Heat-bath dynamics of an Ising chain with second-neighbour coupling

Each site of an infinite chain has a spin + or −. A configuration's weight has a factor 1/2 for each pair of equal neighbours, 1/3 for each equal pair at distance 2 and 4 for each + spin. At rate 1 each site is redrawn given all the others. Bound the generator's gap Δ in equilibrium.

All bounds are rounded outwards (lower ones down, upper ones up), and net rates are rounded down. The percentage width comes from the printed bounds, as does the percentage after “at least”, which is rounded down.

Minus the generator is H = Σhᵢ, with projectors hᵢ = 1 − (conditional average over site i). In each context, with a dot for that site, the odds of +:− are
1:9 in ++·++
1:1 in ++·+− −+·++
4:9 in ++·−+ +−·++
4:1 in ++·−− +−·+− −+·−+ −−·++
16:9 in +−·−+
16:1 in +−·−− −−·−+
9:1 in −+·+−
36:1 in −+·−− −−·+−
144:1 in −−·−−

Path coupling gives Δ ≥ κ if a one-site difference between two copies always heals faster, by κ, than it spreads. It spreads to a neighbour at the difference of that neighbour's two flip rates. The worst contexts, one for each net rate:
context | healing rate | spreading rates at offsets −2,−1,1,2 | net
++++·++−+ | 1 | 2/5, 27/130, 3/10, 32/65 | −2/5
+++−·−−++ | 1 | 32/65, 3/10, 12/85, 32/65 | −0.426
++−+·+−++ | 1 | 2/5, 108/325, 108/325, 2/5 | −151/325
++++·−−++ | 1 | 2/5, 3/10, 108/325, 32/65 | −341/650
+++−·−+++ | 1 | 32/65, 3/10, 3/10, 32/65 | −38/65
So it fails.

H² is H plus anticommutators, and only nearby ones can be negative. They obey {hᵢ,hⱼ} ≥ −c(hᵢ + hⱼ), with c the largest canonical correlation below 1 between the two sites, given the rest. The leading cases at each distance, one for each nonzero value:
context | joint weights | c²
++··++ | [[4,36], [36,81]] | 972²/(40·117·40·117) = 0.0431
++··+− | [[4,4], [36,9]] | 108²/(8·45·40·13) = 81/1300
++··−+ | [[16,36], [16,9]] | 432²/(52·25·32·45) = 0.0997
++··−− | [[16,4], [16,1]] | 48²/(20·17·32·5) = 18/425
+−··+− | [[144,16], [324,9]] | 3888²/(160·333·468·25) = 0.0242
+−··−+ | [[64,16], [16,1]] | 192²/(80·17·80·17) = 0.0199
−+··+− | [[4,4], [4,1]] | 12²/(8·5·8·5) = 9/100
++·+·++ | [[1,9], [9,9]] | 72²/(10·18·10·18) = 4/25
++·+·−+ | [[4,9], [36,9]] | 288²/(13·45·40·18) = 64/325
++·+·−− | [[4,1], [36,1]] | 32²/(5·37·40·2) = 64/925
++·−·++ | [[16,36], [36,9]] | 1152²/(52·45·52·45) = 1024/4225
++·−·+− | [[16,4], [36,1]] | 128²/(20·37·52·5) = 1024/12025
++·−·−+ | [[64,36], [144,9]] | 4608²/(100·153·208·45) = 4096/27625
+−·−·−+ | [[256,144], [144,9]] | 18432²/(400·153·400·153) = 16384/180625
So c ≤ 0.316 and 32/65 at distances 1 and 2: H² ≥ (1 − 2Σc)H has coefficient −0.617 and fails.

The transfer matrix on ++, +−, −+, −− is [[4,6,0,0], [0,0,8,3], [12,2,0,0], [0,0,24,1]]/6. From 162x⁴ − 135x³ − 54x² − 480x − 512 = 0 its top eigenvalue is 2.058, with left vector (1, 0.5986, 0.6956, 0.1583) and right (1, 1.391, 1.197, 2.532). Unrounded, these give P(+++) = 0.106, P(++−) = 0.220, P(+−+) = 0.151, P(+−−) = 0.120, P(−++) = 0.220, P(−+−) = 0.0511, P(−−+) = 0.120, P(−−−) = 0.0106, which add up to 1 before rounding.

Upper bounds. A test function Σₓe^(ikx)uₓ gives Δ ≤ f/S, its Dirichlet form over its variance, per site. Below, [w] is 1 where the string w occurs and 0 elsewhere. For u = spin at k = π/2, f sums probability × rate × |change|² over one direction of each move that contributes: ++(−→+)++ 0.09981 × 1/10 × 4; ++(−→+)+− 0.02314 × 1/2 × 4; ++(−→+)−+ 0.08962 × 4/13 × 4; ++(−→+)−− 0.007898 × 4/5 × 4; −+(−→+)++ 0.02314 × 1/2 × 4; −+(−→+)+− 0.005365 × 9/10 × 4; −+(−→+)−+ 0.02078 × 4/5 × 4; −+(−→+)−− 0.001831 × 36/37 × 4; +−(−→+)++ 0.08962 × 4/13 × 4; +−(−→+)+− 0.02078 × 4/5 × 4; +−(−→+)−+ 0.008942 × 16/25 × 4; +−(−→+)−− 0.0007881 × 16/17 × 4; −−(−→+)++ 0.007898 × 4/5 × 4; −−(−→+)+− 0.001831 × 36/37 × 4; −−(−→+)−+ 0.0007881 × 16/17 × 4; −−(−→+)−− 0.00006945 × 144/145 × 4. S is the Fourier sum of the covariances at all distances, and both come from unrounded values. The best few distinct bounds from each length of string, with k the best multiple of π/2 or π/3 for each u:
u | mean | covariance at distance 0, 1, … | k | S | f | Δ ≤
spin | 0.195 | 0.962, −0.125, −0.401 | π/2 | 2.176 | 0.5993 | 0.276
[++] | 0.326 | 0.220, −0.000700, −0.0721 | π/2 | 0.4690 | 0.1805 | 0.385
[+−] | 0.272 | 0.198, −0.0738, −0.0453 | π/2 | 0.329 | 0.150 | 0.456
[++−] | 0.220 | 0.172, −0.0486, −0.0486 | π/2 | 0.3276 | 0.1657 | 0.506
[+−+] | 0.151 | 0.129, −0.0229, −0.00704 | 2π/3 | 0.22079 | 0.13355 | 0.605
[−++−] | 0.149 | 0.127, −0.0222, −0.0222, 0.0234 | 2π/3 | 0.2062 | 0.1209 | 0.587
Optimizing u on 3, 4, 5, 7, 9 sites (4, 8, 16, 64, 256 parameters, 0.5 s) gives Δ ≤ 0.242, 0.241, 0.2383, 0.2381, 0.2381 at k = 13π/24.

Lower bounds. Let εₘ be the least nonzero level of m consecutive terms with the worst fixed boundary. Terms more than 2 apart commute, so their products are ≥ 0, and ‖h‖ ≤ 1. Squaring the block and adding its translates, as Knabe did, then gives Δ ≥ (mεₘ − 2²)/(m − 2), which no length below makes positive. A semidefinite program also finds a γ for which H² − γH splits into positive m-term pieces and positive distant products, so Δ ≥ γ.
m | largest matrix | εₘ ≥ | that boundary | unknowns in the program | γ | seconds
3 | 8 | 0.5120 | +−…−+ | 96 | 0.165 | 0.1
4 | 16 | 0.4156 | ++…++ | 448 | 0.198 | 0.2
5 | 32 | 0.3938 | +−…−+ | 1920 | 0.223 | 2
6 | 64 | 0.3416 | ++…−+ | 7936 | 0.2306 | 97
7 | 128 | 0.3389 | ++…++ | – | not run | 0.2
8 | 256 | 0.3058 | +−…−+ | – | not run | 0.7

So 0.2306 ≤ Δ ≤ 0.2381, a width of 3.1% of the upper bound. The level ε₈ exceeds Δ by at least 28%.